Rotational levels of ¹³⁸Ba²⁷Al up to J = 80

For the ⁴Σ⁻ state of ¹³⁸Ba²⁷Al, with electron spin ignored, let ρ = r/(3.046 Å) > 0 be the scaled bond length and z = 1 − 1/ρ. At rotational quantum number J, in cm⁻¹,

H_J = 0.08052(−d²/dρ² + J(J + 1)/ρ²) + V, V = 146400z² − 110000z³ − 278000z⁴ − 383000z⁵ + 7400000z⁶.

The constant B = 0.08052 belongs to the reduced mass 22.566 u. V was fitted to CCSD(T)/def2-TZVPP energies from 2.75 to 3.51 Å (rms error 0.7 cm⁻¹ about its unrounded minimum) and made to keep a single well outside that range; the rounded numbers define H_J.

Bound the lowest eigenvalue E(J) for J ≤ 80, and the rotational constant B₀ = 0.08052⟨1/ρ²⟩ of the J = 0 state. All claims are about this model, not about experiment.

Bounds, including the coefficients of linear ones, the range of B₀'s percentage change and any figure marked "at least", are rounded outwards (lower ones down, upper ones up). Gaps and percentages come from the printed numbers.

By Sturm's theorem V ≥ 122090(z − 0.0002)² − 0.03 for all z < 1. The right side is Kratzer's potential, 122090/ρ² − 244131.2/ρ + 122041.1. Its 1/ρ² term joins the centrifugal one, leaving a Coulomb problem at any J. With g = 122090/0.08052 = 1516269.25 and n = ½ + √(g + (J + ½)²),

E(J) ≥ 122090·0.9998²·(1 − g/n²) − 0.03.

At J = 0, n = 1231.868954 and E ≥ 99.0; at J = 80, n = 1234.497366 and E ≥ 617.7. The curve 122000(z − 0.0003)² − 1, also under V and with its own g = 1515151.52, gives a lower bound β on the next level when n is raised by 1.

Trial functions ρ^p exp(−bρ) have rational moments. For J = 0 take p = 1345.6 and b = 1344, so that (2691.2 − k)⟨zᵏ⁺¹⟩ = (3.2 − 2k)⟨zᵏ⟩ + k⟨zᵏ⁻¹⟩ and ⟨z⟩ = 0.00119, ⟨z²⟩ = 0.000372250, ⟨z³⟩ = 7.74×10⁻⁷, ⟨z⁴⟩ = 4.146×10⁻⁷, ⟨z⁵⟩ = 4.11×10⁻¹⁰ and ⟨z⁶⟩ = 7.71×10⁻¹⁰. The kinetic energy is 0.08052·1344²/2690.2 = 54.0652 and ⟨V⟩ = 54.4974 − 0.0851 − 0.1153 − 0.0002 + 0.0057. The sum ε, rounded up below, is an upper bound, and with the variance σ² Temple's lower bound is ε − σ²/(β − ε).

J | Kratzer's bound | p | b | ε | σ² | β | Temple's bound
0 | 99.0 | 1345.6 | 1344 | 108.368 | 3.83 | 295.6 | 108.347
20 | 132.7 | 1345.9 | 1344 | 142.113 | 3.81 | 329.3 | 142.091
40 | 230.7 | 1344.8 | 1342 | 240.043 | 3.86 | 426.9 | 240.022
60 | 392.5 | 1344.3 | 1340 | 401.900 | 3.90 | 588.3 | 401.878
80 | 617.7 | 1342.4 | 1336 | 627.254 | 4.01 | 812.9 | 627.232

At J = 80 the gap between the bounds, relative to the rotational energy 518.9, is 1.8% with Kratzer's curve (200 ms) and 0.0042% with Temple's (60 ms, given β). Mixing in the powers ρ^(p−2) to ρ^(p+2) gives [627.247323, 627.247326], or 5.8×10⁻⁷% (4 ms, given β, p and b), and with ρ^(p−4) to ρ^(p+4) the gap is 1.9×10⁻⁷% (7 ms). Those nine functions give 108.361796 ≤ E(0) ≤ 108.361797, 142.106190 ≤ E(20) ≤ 142.106191, 240.036797 ≤ E(40) ≤ 240.036798, 401.893776 ≤ E(60) ≤ 401.893777 and 627.247325 ≤ E(80) ≤ 627.247326.

H_J is linear in λ = J(J + 1), so E is a minimum of linear functions and concave in λ. It lies above the chord from λ = 0 to 6480, and below the line given by the J = 0 trial function, whose ⟨1/ρ²⟩ is 2688²/(2691.2·2690.2). For all 81 values of J at once,

108.361 + 0.0800749λ ≤ E(J) ≤ 108.368 + 0.0803585λ.

At J = 40 (λ = 1640) this reads 239.683836 ≤ E ≤ 240.15594. The chord loses 0.35 there, against 9.3 for Kratzer's curve.

B₀ is the slope at λ = 0, so it lies between the slopes of the chords on either side. The operator is just as well defined for the unphysical λ = ±¼. Thirteen functions give E ≥ 108.3417056535 at λ = −¼, E ≤ 108.3617962679 at 0 and E ≥ 108.3818868765 at ¼, so 0.080362434 ≤ B₀ ≤ 0.080362458. Zero-point motion thus changes the rotational constant of ¹³⁸Ba²⁷Al by −0.1957% to −0.1956%. Dunham's first-order estimate, with ω = 2√(0.08052·146400) and a₁ = −110000/146400 − 2, is B + 3B²(1 + a₁)/ω = 0.080363125, too high by at least 6.6×10⁻⁷.

Concavity also makes the rigid rotor E(0) + B₀λ an upper bound. Its certified excess, beside the usual centrifugal estimate (0.08052²/146400)λ², is:

J | excess | estimate
20 | [0.007827, 0.007840] | 0.0078121
40 | [0.119389, 0.119432] | 0.119112
60 | [0.594527, 0.594618] | 0.59324
80 | [1.86304, 1.86320] | 1.85959

At J = 80 the estimate is too low by at least 0.0034.

Gaps and ratios use the printed bounds unless stated. Intermediate decimals and uncertified values are each rounded from full precision.